Forces and potentials from energy bounds for ¹Σ⁺ and ³Σ⁺ in BeLiHe⁷⁺ (line with spacings R and 3R/2, R = 0.8 bohr)

Two electrons move in the continuum around fixed nuclei: He, Li and Be lie on a line in that order, with spacings R and 3R/2, where R = 0.8. In atomic units Ĥ = h₁ + h₂ + 1/r₁₂, with h = −∇²/2 − 2/r_He − 3/r_Li − 4/r_Be. Energies omit the nuclear repulsion, 6/0.8 + 12/1.2 + 8/2 = 21.5. The point group is C∞v, of whose rotations about the z axis only multiples of 45° are used to sort the states. In each of the sectors ¹Σ⁺ (totally symmetric) and ³Σ⁺, the levels are E₀ ≤ E₁ ≤ …, with each multiplet counted once. What does an enclosure of E₀ prove about the exact state?

Bounds are rounded outwards (lower ones and ρ down, upper ones up), and the factor 2λ + 2c − s is rounded up. Relative widths come from the printed numbers.

Certified lower bounds on the levels of h include −11.654 (1σ), −10.143 (2σ) and −6.446 (3σ). Their sums bound the levels of Ĥ, as the repulsion is positive. Bazley's projection, 1/r₁₂ ≥ (Q r₁₂ Q)⁻¹ with Q spanned by the pairs of 27 orbitals, restores part of it:

sector | some low configurations without repulsion | Bazley's E₀ ≥ | Bazley's E₁ ≥
¹Σ⁺ | (1σ)² −23.308, 1σ 2σ −21.797, (2σ)² −20.286 | −21.613 | −20.462
³Σ⁺ | 1σ 2σ −21.797, 1σ 3σ −18.100, 2σ 3σ −16.589 | −21.000 | −17.423

A normalized ψ of K correlated Gaussians has λ = ⟨Ĥ⟩ and r = (Ĥ − λ)ψ. Even with half its kinetic energy, h is certified to stay above −23. So with T the electrons' kinetic energy and any s > 0, Ĥ + c ≥ (T + s)/2 for c = 46 + s/2. Given ρ ≤ E₁ and μ ≥ ⟨r|(Ĥ + c)⁻¹|r⟩, the weighted Temple inequality bounds λ − E₀ by ε = μ(ρ + c)/(ρ − λ). Where Bazley's bound on E₀ is closer, ε is the distance to that. The part χ of ψ orthogonal to the exact state lies above ρ and has ⟨χ|Ĥ − E₀|χ⟩ ≤ ε, so ‖χ‖² ≤ b = ε/(ρ − λ) and ⟨χ|T|χ⟩ ≤ τ = 2ε + (2λ + 2c − s)b. By hydrogen's inequality ⟨χ|1/r|χ⟩ ≤ ‖χ‖‖∇χ‖, its 1/r₁₂ is at most √(bτ), and its Σ1/r over both electrons twice that. For an operator A ≥ 0, √⟨A⟩ obeys the triangle inequality, so the exact mean lies between the two values (√⟨ψ|A|ψ⟩ ± √⟨χ|A|χ⟩)², once the larger is divided by 1 − b. Each step is rounded outwards, with μ covering the rounding of λ, and each ± has one more unit in its last digit for the rounding of the root before it.

¹Σ⁺ has ρ = −20.462, s = 10 and c = 51. Some smaller bases give:

K | λ | μ | ε | b | τ | √(T in ψ) ± √τ | exact T
32 | −21.504 | 0.0160 | 0.109 | 0.105 | 5.37 | 3.45 ± 2.33 | [1, 38]
64 | −21.5101 | 0.00183 | 0.0534 | 0.0510 | 2.61 | 3.45 ± 1.63 | [3, 28]
128 | −21.51083 | 0.000158 | 0.00461 | 0.00440 | 0.225 | 3.448 ± 0.476 | [8.8, 15.5]

At K = 256 (37 s), λ = −21.510882 and μ = 1.42×10⁻⁵. Rounding up, ε = 0.000414, b = 0.000414/1.048882 = 0.000395, τ = 2·0.000414 + 48.98·0.000395 = 0.0202 and √(bτ) = 0.00283.

A | mean in ψ | its root ± √(bound in χ) | exact mean | relative width
T | 11.8874 | 3.448 ± 0.144 | [10.9, 13.0] | 18%
1/r₁₂ | 1.31061 | 1.1448 ± 0.0533 | [1.19, 1.44] | 19%
Σ1/r_He | 1.56820 | 1.2523 ± 0.0754 | [1.38, 1.77] | 25%
Σ1/r_Li | 3.22228 | 1.7951 ± 0.0754 | [2.95, 3.51] | 17%
Σ1/r_Be | 5.47641 | 2.3402 ± 0.0754 | [5.12, 5.84] | 13%

³Σ⁺ has ρ = −17.423, s = 10 and c = 51. Some smaller bases give:

K | λ | μ | ε | b | τ | √(T in ψ) ± √τ | exact T
32 | −20.9727 | 0.00729 | 0.0273 | 0.00770 | 0.441 | 3.614 ± 0.666 | [8.6, 18.5]
64 | −20.97554 | 0.000819 | 0.00775 | 0.00219 | 0.126 | 3.614 ± 0.356 | [10.6, 15.8]
128 | −20.975832 | 7.02×10⁻⁵ | 0.000664 | 0.000187 | 0.0107 | 3.614 ± 0.105 | [12.3, 13.9]

At K = 256 (37 s), λ = −20.9758561 and μ = 1.00×10⁻⁵. Rounding up, ε = 0.0000946, b = 0.0000946/3.5528561 = 2.67×10⁻⁵, τ = 2·0.0000946 + 50.05·2.67×10⁻⁵ = 0.00153 and √(bτ) = 0.000203.

A | mean in ψ | its root ± √(bound in χ) | exact mean | relative width
T | 13.05942 | 3.6138 ± 0.0393 | [12.77, 13.35] | 4.4%
1/r₁₂ | 0.79221 | 0.8901 ± 0.0144 | [0.766, 0.819] | 6.7%
Σ1/r_He | 1.95629 | 1.3987 ± 0.0203 | [1.89, 2.02] | 6.6%
Σ1/r_Li | 3.89551 | 1.9737 ± 0.0203 | [3.81, 3.98] | 4.4%
Σ1/r_Be | 4.80710 | 2.1925 ± 0.0203 | [4.71, 4.90] | 4.0%

The total energy E is E₀ ∈ [λ − ε, λ] plus the centres' own 21.5. The virial theorem gives the force on a uniform stretch, −R dE/dR = E + ⟨T⟩:

state | E | E + ⟨T⟩ | dE/dR | the frame tends to
¹Σ⁺ | [−0.0113, −0.0108] | [10.8887, 12.9892] | [−16.3, −13.6] | expand
³Σ⁺ | [0.5240, 0.5242] | [13.2940, 13.8742] | [−17.35, −16.61] | expand

The exact means are ordered (with overlapping ones in braces) as follows.
T: {¹Σ⁺, ³Σ⁺}
1/r₁₂: ³Σ⁺ < ¹Σ⁺
Σ1/r_He: ¹Σ⁺ < ³Σ⁺
Σ1/r_Li: ¹Σ⁺ < ³Σ⁺
Σ1/r_Be: ³Σ⁺ < ¹Σ⁺